Local energies for hard-core bosons on a graph of six sites and six bonds

The bonds ⟨ij⟩ are 1–2, 2–3, 2–4, 2–5, 4–6, 5–6. N bosons, at most one to a site, have H = Σ [V nᵢnⱼ − t(bᵢ†bⱼ + bⱼ†bᵢ)]. Enclose the lowest eigenvalue E₀ for
  (a) N = 2; t = 2 on 4–6, 5–6 and 1 elsewhere; V = −4 on 1–2, 2–3 and 6 elsewhere
  (b) N = 2; t = 1; V = 8
  (c) N = 2; t = 3 on 1–2, 2–3, 1 on 2–4, 2–5 and 2 elsewhere; V = 3 on 1–2, 2–3, −4 on 2–4, 2–5 and 4 elsewhere

Bounds are rounded outwards (lower ones down, upper ones up). Percentages come from the rounded numbers as printed.

(a) No off-diagonal element is positive, so by Perron–Frobenius some ground state is nonnegative and has every symmetry. Up to the site permutations (1 3) and (4 5), the amplitudes (with their weights) are ψ₁ on 110000 (2), ψ₂ on 101000 (1), ψ₃ on 100100 (4), ψ₄ on 100001 (2), ψ₅ on 010100 (2), ψ₆ on 010001 (1), ψ₇ on 000110 (1), ψ₈ on 000101 (2). The weight w counts the configurations that share an amplitude. H is symmetric for the squared norm Σ wψ², and ⟨H⟩ = Σ wψ(Hψ)/Σ wψ². On the amplitudes, H acts as
  (Hψ)₁ = −4ψ₁ − ψ₂ − 2ψ₃
  (Hψ)₂ = −2ψ₁
  (Hψ)₃ = −ψ₁ − 2ψ₄ − ψ₅
  (Hψ)₄ = −4ψ₃ − ψ₆
  (Hψ)₅ = −2ψ₃ + 6ψ₅ − 2ψ₆ − ψ₇
  (Hψ)₆ = −2ψ₄ − 4ψ₅ − 2ψ₈
  (Hψ)₇ = −2ψ₅ − 4ψ₈
  (Hψ)₈ = −ψ₆ − 2ψ₇ + 6ψ₈
The row sums are −7, −2, −4, −5, 1, −8, −6, 3, so E₀ ≥ −8 (Gershgorin).

For any positive ψ, the lowest level is a weighted average of the entry-by-entry ratios Hψ/ψ, as the overlap of ψ with that nonnegative ground state shows. So the least ratio is a lower bound (Barta), while ⟨H⟩ is an upper bound. ψ = (5, 2, 2, 2, 1, 2, 2, 1) gives Hψ = (−26, −10, −10, −10, −4, −10, −6, 0), with ratios −5.2, −5, −5, −5, −4, −5, −3, 0. The least gives E₀ ≥ −26/5 = −5.2, and ⟨H⟩ = (−260 − 20 − 80 − 40 − 8 − 20 − 12)/(50 + 4 + 16 + 8 + 2 + 4 + 4 + 2) = −44/9 ≤ −4.8888.

ψ = (78, 31, 27, 25, 9, 19, 6, 3) gives Hψ = (−397, −156, −137, −127, −44, −92, −30, −13), with ratios of about −5.09, −5.03, −5.07, −5.08, −4.89, −4.84, −5, −4.33. The least gives E₀ ≥ −397/78 ≥ −5.0898, and ⟨H⟩ = (−61932 − 4836 − 14796 − 6350 − 792 − 1748 − 180 − 78)/(12168 + 961 + 2916 + 1250 + 162 + 361 + 36 + 18) ≤ −5.0756.

Hence −5.0898 ≤ E₀ ≤ −5.0756, a gap of 1.3% of the trial energy's depth below the best unsymmetrized configuration (at −4). Numerically (uncertified) E₀ ≈ −5.0764, so the lower bound has 94% of the slack.

(b) Now
  (Hψ)₁ = 8ψ₁ − ψ₂ − 2ψ₃
  (Hψ)₂ = −2ψ₁
  (Hψ)₃ = −ψ₁ − ψ₄ − ψ₅
  (Hψ)₄ = −2ψ₃ − ψ₆
  (Hψ)₅ = −2ψ₃ + 8ψ₅ − ψ₆ − ψ₇
  (Hψ)₆ = −2ψ₄ − 2ψ₅ − 2ψ₈
  (Hψ)₇ = −2ψ₅ − 2ψ₈
  (Hψ)₈ = −ψ₆ − ψ₇ + 8ψ₈
The row sums are 5, −2, −3, −3, 4, −6, −4, 6, so E₀ ≥ −6.

ψ = (1, 1, 2, 3, 1, 4, 2, 1) gives Hψ = (3, −2, −5, −8, −2, −10, −4, 2), with ratios of about 3, −2, −2.5, −2.67, −2, −2.5, −2, 2. The least gives E₀ ≥ −8/3 ≥ −2.6667, and ⟨H⟩ = (6 − 2 − 40 − 48 − 4 − 40 − 8 + 4)/(2 + 1 + 16 + 18 + 2 + 16 + 4 + 2) = −132/61 ≤ −2.1639.

ψ = (2, 2, 9, 15, 5, 19, 7, 3) gives Hψ = (−4, −4, −22, −37, −4, −46, −16, −2), with ratios of about −2, −2, −2.44, −2.47, −0.8, −2.42, −2.29, −0.67. The least gives E₀ ≥ −37/15 ≥ −2.4667, and ⟨H⟩ = (−16 − 8 − 792 − 1110 − 40 − 874 − 112 − 12)/(8 + 4 + 324 + 450 + 50 + 361 + 49 + 18) = −741/316 ≤ −2.3449.

Hence −2.4667 ≤ E₀ ≤ −2.3449, a gap of 5.2% of the trial energy's depth below the best unsymmetrized configuration (at 0). Numerically E₀ ≈ −2.3642, so the lower bound has 84% of the slack.

(c) Now
  (Hψ)₁ = 3ψ₁ − 3ψ₂ − 2ψ₃
  (Hψ)₂ = −6ψ₁
  (Hψ)₃ = −ψ₁ − 2ψ₄ − 3ψ₅
  (Hψ)₄ = −4ψ₃ − 3ψ₆
  (Hψ)₅ = −6ψ₃ − 4ψ₅ − 2ψ₆ − ψ₇
  (Hψ)₆ = −6ψ₄ − 4ψ₅ − 2ψ₈
  (Hψ)₇ = −2ψ₅ − 4ψ₈
  (Hψ)₈ = −ψ₆ − 2ψ₇ + 4ψ₈
The row sums are −2, −6, −6, −7, −13, −12, −6, 1, so E₀ ≥ −13.

ψ = (1, 1, 3, 3, 6, 5, 2, 1) gives Hψ = (−6, −6, −25, −27, −54, −44, −16, −5), with ratios of about −6, −6, −8.33, −9, −9, −8.8, −8, −5. The least gives E₀ ≥ −9, and ⟨H⟩ = (−12 − 6 − 300 − 162 − 648 − 220 − 32 − 10)/(2 + 1 + 36 + 18 + 72 + 25 + 4 + 2) = −139/16 = −8.6875.

ψ = (7, 5, 30, 32, 64, 53, 18, 7) gives Hψ = (−54, −42, −263, −279, −560, −462, −156, −61), with ratios of about −7.71, −8.4, −8.77, −8.72, −8.75, −8.72, −8.67, −8.71. The least gives E₀ ≥ −263/30 ≥ −8.7667, and ⟨H⟩ = (−756 − 210 − 31560 − 17856 − 71680 − 24486 − 2808 − 854)/(98 + 25 + 3600 + 2048 + 8192 + 2809 + 324 + 98) ≤ −8.7361.

Hence −8.7667 ≤ E₀ ≤ −8.7361, a gap of 0.65% of the trial energy's depth below the best unsymmetrized configuration (at −4). Numerically E₀ ≈ −8.7370, so the lower bound has 97% of the slack.